Freezing one spin at a time: a lower bound for a C₁₆H₁₂ dianion with three hexagons in the Hubbard model

The neutral parent is C₁₆H₁₂, with the SMILES C=C1C=CC2=CC(=C)C3=CC=CC=C3C2=C1. Its 16 carbons, numbered in that order, have one π orbital each, and the 18 bonds are 1–2–…–8, 9–10–…–16, 2–16, 5–15, 7–9 and 9–14. The Hamiltonian is H = −t Σ hᵢⱼ + U Σ nᵢ↑nᵢ↓, where hᵢⱼ = Σσ (c†ᵢσ cⱼσ + h.c.) hops along a bond. Here t = 1 and U = 2, so energies are in units of t.

We bound E₀, the lowest energy of this finite lattice model with 18 π electrons, from below using only 16×16 matrices.

Bounds are rounded outwards (lower ones down, upper ones up), unless marked “about”. Gaps and percentages come from the printed numbers.

The Hückel levels are ±2.477, ±2.025, ±1.696, ±1.414, ±1.250, ±0.843, ±0.756 and ±0.209, so 18 free electrons close a shell below a gap of 0.547. Minimizing the one-body part and the interaction separately gives about −16.92. From above, the best determinant found, which breaks spin symmetry with |n↑ − n↓| up to 0.21, gives −10.615 and a matrix-product state of bond dimension 200 gives E₀ ≤ −11.574, a correlation energy of 0.959.

Every multiplet has a state with nine electrons of each spin. Write H = H↑ + H↓, where H↑ has the up spins' one-body terms and half of the interaction. The down electrons don't move in H↑ (a Falicov–Kimball model), so its minimum is found by freezing them on nine atoms, raising those by 1, and filling the lowest nine levels. H↓ has the same minimum. There are 11,440 patterns, and all were bounded in interval arithmetic in 1.6 s. These are the lowest eight and the highest two. A bond is cut if just one of its ends holds a frozen electron.

frozen on | equivalent patterns | bonds cut | moving electrons there | energy ≥
{2, 4, 5, 7, 9, 10, 12, 14, 15} | 1 | 12 | 3.67 | −6.3292
{2, 4, 5, 7, 10, 12, 13, 14, 15} | 1 | 13 | 3.69 | −6.3198
{2, 4, 5, 7, 10, 11, 12, 14, 15} | 1 | 13 | 3.69 | −6.3188
{2, 4, 5, 7, 9, 11, 13, 14, 15} | 1 | 12 | 3.69 | −6.3173
{2, 3, 4, 5, 7, 10, 12, 14, 15} | 1 | 13 | 3.68 | −6.3118
{2, 4, 7, 9, 11, 12, 13, 14, 15} | 1 | 11 | 3.72 | −6.3096
{2, 4, 7, 9, 10, 11, 12, 14, 15} | 1 | 11 | 3.72 | −6.3085
{2, 4, 7, 9, 10, 11, 13, 14, 15} | 1 | 11 | 3.72 | −6.3084
{1, 2, 3, 4, 5, 6, 7, 8, 16} | 1 | 3 | not unique | −5.3334
{1, 2, 3, 4, 5, 6, 8, 15, 16} | 1 | 3 | not unique | −5.3283

With {2, 4, 5, 7, 9, 10, 12, 14, 15} frozen, the filled levels are −1.793, −1.477, −1.254, −0.832, −0.648, −0.486, −0.221, −0.065 and 0.448, and the next is 1.287. Before rounding, the filled levels add up to the table's first energy, so E₀ ≥ 2×(−6.3292) = −12.6584. That closes 80% of the distance from −16.92 to the upper bound and leaves 113% of the correlation energy.

Nothing yet makes the frozen and the moving electrons share one density, as the two spins do at Sᶻ = 0 in any multiplet. Adding Σ wᵢ(nᵢ↑ − nᵢ↓) to H↑ and subtracting it from H↓ leaves H unchanged, and keeps the halves mirror images. A moving electron now pays wᵢ and a frozen one −wᵢ. The table gives densities per spin and atom for the pattern above, each rounded on its own, and tuned values of w, with w₁ = 0.

atom | frozen | moving | trial state | w
1 | 0 | 0.88 | 0.69 | 0
2 | 1 | 0.38 | 0.56 | −0.21
3 | 0 | 0.71 | 0.55 | −0.17
4 | 1 | 0.38 | 0.54 | −0.17
5 | 1 | 0.48 | 0.55 | −0.19
6 | 0 | 0.76 | 0.62 | −0.11
7 | 1 | 0.38 | 0.56 | −0.2
8 | 0 | 0.86 | 0.66 | −0.01
9 | 1 | 0.51 | 0.52 | −0.2
10 | 1 | 0.35 | 0.52 | −0.18
11 | 0 | 0.69 | 0.52 | −0.19
12 | 1 | 0.34 | 0.52 | −0.2
13 | 0 | 0.69 | 0.52 | −0.18
14 | 1 | 0.41 | 0.52 | −0.2
15 | 1 | 0.44 | 0.55 | −0.18
16 | 0 | 0.74 | 0.60 | −0.13

lowest patterns now | bonds cut | filled levels' sum ≥ | Σw over the pattern | energy ≥
{1, 2, 4, 8, 9, 11, 13, 15, 16} | 13 | −7.2456 | −1.27 | −5.9756
{1, 4, 8, 9, 10, 11, 13, 15, 16} | 12 | −7.2150 | −1.24 | −5.9750
{1, 2, 4, 6, 9, 10, 11, 13, 15} | 14 | −7.3944 | −1.42 | −5.9744
{1, 2, 3, 4, 6, 8, 9, 12, 15} | 13 | −7.2244 | −1.25 | −5.9744
{1, 2, 4, 6, 7, 9, 11, 13, 15} | 15 | −7.4143 | −1.44 | −5.9743
{1, 4, 7, 8, 9, 11, 13, 15, 16} | 13 | −7.2338 | −1.26 | −5.9738

So E₀ ≥ 2×(−5.9756) = −11.9512, and the gap shrinks by 65%, to 39% of the correlation energy. For other U and electron numbers N the same steps give:

U | N | a lowest pattern at w = 0 | bonds cut | E₀ ≥ | with tuned w | E₀ ≤ (determinant)
−4 | 18 | {1, 2, 4, 6, 8, 9, 11, 13, 15} | 17 | −47.200 | −47.037 | −43.907
0.5 | 18 | {2, 4, 7, 9, 10, 12, 13, 14, 15} | 11 | −18.675 | −18.430 | −18.331
4 | 18 | {2, 4, 5, 7, 9, 10, 12, 14, 15} | 12 | −6.010 | −5.156 | −1.893
8 | 18 | {2, 4, 5, 7, 9, 10, 12, 14, 15} | 12 | 4.749 | 5.538 | 9.513
16 | 18 | {2, 5, 7, 9, 10, 12, 14, 15, 16} | 10 | 22.741 | 23.319 | 27.018
2 | 16 | {2, 4, 6, 8, 9, 11, 13, 15} | 18 | −15.311 | −15.311 | −13.571
2 | 20 | {2, 5, 7, 9, 10, 11, 12, 13, 14, 15} | 8 | −9.009 | −8.145 | −6.869